Exactly solvable pieces for the spin-5/2 Heisenberg model on a modulated triangular lattice, J = (1, 1, −1, 1/3)

Spins 5/2 sit on an infinite triangular lattice with a periodic pattern of couplings. Its 2D cell has two sites (A, B), and B(0,1) is B shifted by (0,1) cells. Each cell's six bonds form four symmetry classes:
class 1, J₁ = 1: A–B, A–B(0,1) (making chains)
class 2, J₂ = 1: B–B(0,1) (making chains)
class 3, J₃ = −1: A–B(−1,0), A–B(−1,1) (making chains)
class 4, J₄ = 1/3: A–A(0,1) (making chains)
H = Σ J Sᵢ·Sⱼ counts each bond once, with ħ = 1. Bound the ground-state energy per site, e.

Decimal bounds are rounded outwards (lower ones down, upper ones up). Gaps and percentages come from the printed numbers.

Let cₖ be the mean of ⟨S·S⟩ over class k. The classes have 1, 1/2, 1 and 1/2 bonds per site, so e = c₁ + (1/2)c₂ − c₃ + (1/6)c₄. An operator inequality on a small piece, averaged over its symmetry copies, constrains c₁, c₂, c₃ and c₄ in any state. Minimizing e under such constraints gives a lower bound. A piece's sites are numbered as listed, and a sum of spins shares its letter with its quantum number.

Single bonds allow −35/4 ≤ c₁, c₂, c₃, c₄ ≤ 25/4, so e ≥ −125/6, with the optimum c = (−35/4, −35/4, 25/4, −35/4).

Stars.
(a) On the three-arm star {B, A, A(0,−1), B(0,1)}, K = S₂+S₃+S₄ and T = S₁+K give S₁·K = (1/2)T(T+1) − (1/2)K(K+1) − 35/8, with minimum −85/4 at (K, T) = (15/2, 5) (next −75/4 at (13/2, 4), then −65/4 at (11/2, 3)). Its bonds 1–2, 1–3 (class 1) and 1–4 (class 2) give 2c₁ + c₂ ≥ −85/4, which the last optimum's −105/4 violates.
(b) On the four-arm star {A, B, A(0,1), A(0,−1), B(0,1)}, K = S₂+S₃+S₄+S₅ and T = S₁+K give S₁·K = (1/2)T(T+1) − (1/2)K(K+1) − 35/8, with minimum −55/2 at (K, T) = (10, 15/2) (next −25 at (9, 13/2), then −45/2 at (8, 11/2)). Its bonds 1–2, 1–5 (class 1) and 1–3, 1–4 (class 4) give 2c₁ + 2c₄ ≥ −55/2, which the last optimum's −35 violates.
(c) The four-arm star {B, A, A(0,−1), B(0,1), B(0,−1)} has the levels of (b). Its bonds 1–2, 1–3 (class 1) and 1–4, 1–5 (class 2) give 2c₁ + 2c₂ ≥ −55/2, which the last optimum's −35 violates.
By c₃ ≤ 25/4, (a), (b) and (c), e = (−c₃) + (1/3)(2c₁ + c₂) + (1/12)(2c₁ + 2c₄) + (1/12)(2c₁ + 2c₂) ≥ −25/4 − 85/12 − 55/24 − 55/24 = −215/12, now at c = (−15/2, −25/4, 25/4, −25/4).

Simplices.
(d) On the triangle {A, B, B(0,1)}, T = S₁+S₂+S₃ gives S₁·S₂ + S₁·S₃ + S₂·S₃ = (1/2)T(T+1) − 105/8, with minimum −51/4 at T = 1/2 (next −45/4 at 3/2, then −35/4 at 5/2). Its bonds 1–2, 1–3 (class 1) and 2–3 (class 2) give 2c₁ + c₂ ≥ −51/4, which the last optimum's −85/4 violates.
The new optimum also rests on a piece of an earlier kind.
(e) On the two-arm star {A, A(0,1), A(0,−1)}, K = S₂+S₃ and T = S₁+K give S₁·K = (1/2)T(T+1) − (1/2)K(K+1) − 35/8, with minimum −15 at (K, T) = (5, 5/2) (next −25/2 at (4, 3/2), then −23/2 at (5, 7/2)). Its two bonds of class 4 give 2c₄ ≥ −15, which the last optimum's −25/2 satisfies.
By c₃ ≤ 25/4, (e) and (d), e = (−c₃) + (1/12)(2c₄) + (1/2)(2c₁ + c₂) ≥ −25/4 − 5/4 − 51/8 = −111/8, now at c = (−21/8, −15/2, 25/4, −15/2).

Complete multipartite pieces gain nothing, as c = (−21/8, −15/2, 25/4, −15/2) still satisfies all 3 inequalities kept for these pieces, which aren't listed here.

Pieces with weighted inner bonds.
(f) On the triangle {A, B, B(0,1)}, K = S₂+S₃ and T = S₁+K give 8S₁·K + 5S₂·S₃ = 4T(T+1) − (3/2)K(K+1) − 315/4, with minimum −375/4 at (K, T) = (3, 1/2) and (4, 3/2) (next −355/4 at (5, 5/2), then −339/4 at (2, 1/2)). Its bonds 1–2, 1–3 (class 1) and 2–3 (class 2), counted with their weights, give 16c₁ + 5c₂ ≥ −375/4, which the last optimum's −159/2 satisfies.
(g) On the triangle {A, B(−1,0), B(−1,1)}, K = S₂+S₃ and T = S₁+K give −8S₁·K + 5S₂·S₃ = −4T(T+1) + (13/2)K(K+1) − 35/4, with minimum −295/4 at (K, T) = (3, 11/2) and (4, 13/2) (next −275/4 at (2, 9/2) and (5, 15/2), then −235/4 at (1, 7/2)). Its bonds 2–3 (class 2) and 1–2, 1–3 (class 3), counted with their weights, give 5c₂ − 16c₃ ≥ −295/4, which the last optimum's −275/2 violates.
(h) The triangle {B, A, A(0,−1)} has the levels of (f). Its bonds 1–2, 1–3 (class 1) and 2–3 (class 4), counted with their weights, give 16c₁ + 5c₄ ≥ −375/4, which the last optimum's −159/2 satisfies.
(i) On the braced square {A(0,−1), B(0,1), A, B}, K = S₁+S₂, L = S₃+S₄ and T = K+L give K·L + 3S₃·S₄ = (1/2)T(T+1) + L(L+1) − (1/2)K(K+1) − 105/4, with minimum −117/4 at (K, L, T) = (5, 1, 4) and (5, 2, 3) (next −113/4 at (4, 1, 3)). Its bonds 1–4, 2–3, 3–4 (class 1), 2–4 (class 2) and 1–3 (class 4), counted with their weights, give 5c₁ + c₂ + c₄ ≥ −117/4, which the last optimum's −225/8 satisfies.
By (f), (g), (h) and (i), e = (31/1680)(16c₁ + 5c₂) + (1/16)(5c₂ − 16c₃) + (1/70)(16c₁ + 5c₄) + (2/21)(5c₁ + c₂ + c₄) ≥ −775/448 − 295/64 − 75/56 − 39/14 = −293/28, now at c = (−165/28, 3/28, 65/14, 3/28).

Trial states give upper bounds.
Point the spins in a plane, with A at 0°, B at 135°, and turn them by 180° and 90° per cell along the two axes. Then c₁ = (25/4)cos 135°, c₂ = (25/4)cos 90°, c₃ = (25/4)cos 45° and c₄ = (25/4)cos 90°, so e ≤ −8.8388.
Put B down and A up, reversing with each step along the first axis. Then 2 of 2, 0 of 1, 0 of 2 and 0 of 1 bonds are antiparallel, so c = (−25/4, 25/4, 25/4, 25/4) and e ≤ −25/3 < −8.3333.
On each antiparallel bond, with i up and j down, now apply exp(−2iθ SˣᵢSʸⱼ), and write s = sin θ, u = cos θ. These gates commute, and a partner of spin S shortens a site's mean spin by u^(2S). Summing 2S over a site's partners gives m = 10. With g = uᵐ⁻¹, a gated bond's ⟨S·S⟩ is multiplied by gᵢgⱼ + s(gᵢ + gⱼ), and any other's by u^(2S) for each partner that its ends don't share:
  c₁ = −(25/4)u¹⁸ − (25/2)su⁹
  c₂ = (25/4)u¹⁰
  c₃ = (25/4)u²⁰
  c₄ = (25/4)u¹⁰
At s = 0.06, c ≈ (−6.7883, 6.1383, 6.0286, 6.1383) and e ≤ −8.7247.

Each row keeps the pieces above it, except in the last column. Gaps run from the exact fractions above to the −8.8388 of the coplanar state, relative to its magnitude.
pieces added | inequalities kept for these pieces (the strongest for each left side) | e ≥ | gap | e ≥ from these and single bonds
single bonds | 8 | −20.8334 | 136% | −20.8334
stars | 27 | −17.9167 | 103% | −17.9167
simplices | 4 | −13.8750 | 57% | −14.0834
complete multipartite pieces | 3 | −13.8750 | 57% | −20.0000
pieces with weighted inner bonds | 940 | −10.4643 | 18% | −10.4643
The last column also rests on:
  2c₁ + c₂ + c₄ ≥ −30, from equal weights on the square {A, B, A(0,−1), B(0,1)} (opposite corners first)
  for simplices, e = (−c₃) + (1/6)c₄ + (1/2)(2c₁ + c₂) ≥ −25/4 − 35/24 − 51/8 = −169/12
  for complete multipartite pieces, e = (2/3)c₁ + (1/3)c₂ + (−c₃) + (1/6)(2c₁ + c₂ + c₄) ≥ −35/6 − 35/12 − 25/4 − 5 = −20
Of the inequalities kept in all rows together, 964 aren't printed above, as no bound in the table needs them.

So −10.4643 ≤ e ≤ −8.8388. The coplanar state, with c ≈ (−4.4194, 0, 4.4194, 0), leaves slack 23.0396 in (f), 3.0396 in (g), 23.0396 in (h) and 7.1530 in (i). Multiplied by 31/1680, 1/16, 1/70 and 2/21, that is 26%, 12%, 20% and 42% of the gap of 1.6255. With e ≤ −8.8388, single bonds and the lettered inequalities force −7.813 ≤ c₁ ≤ −1.338; c₃ ≥ 1.213; c₄ ≥ −7.500.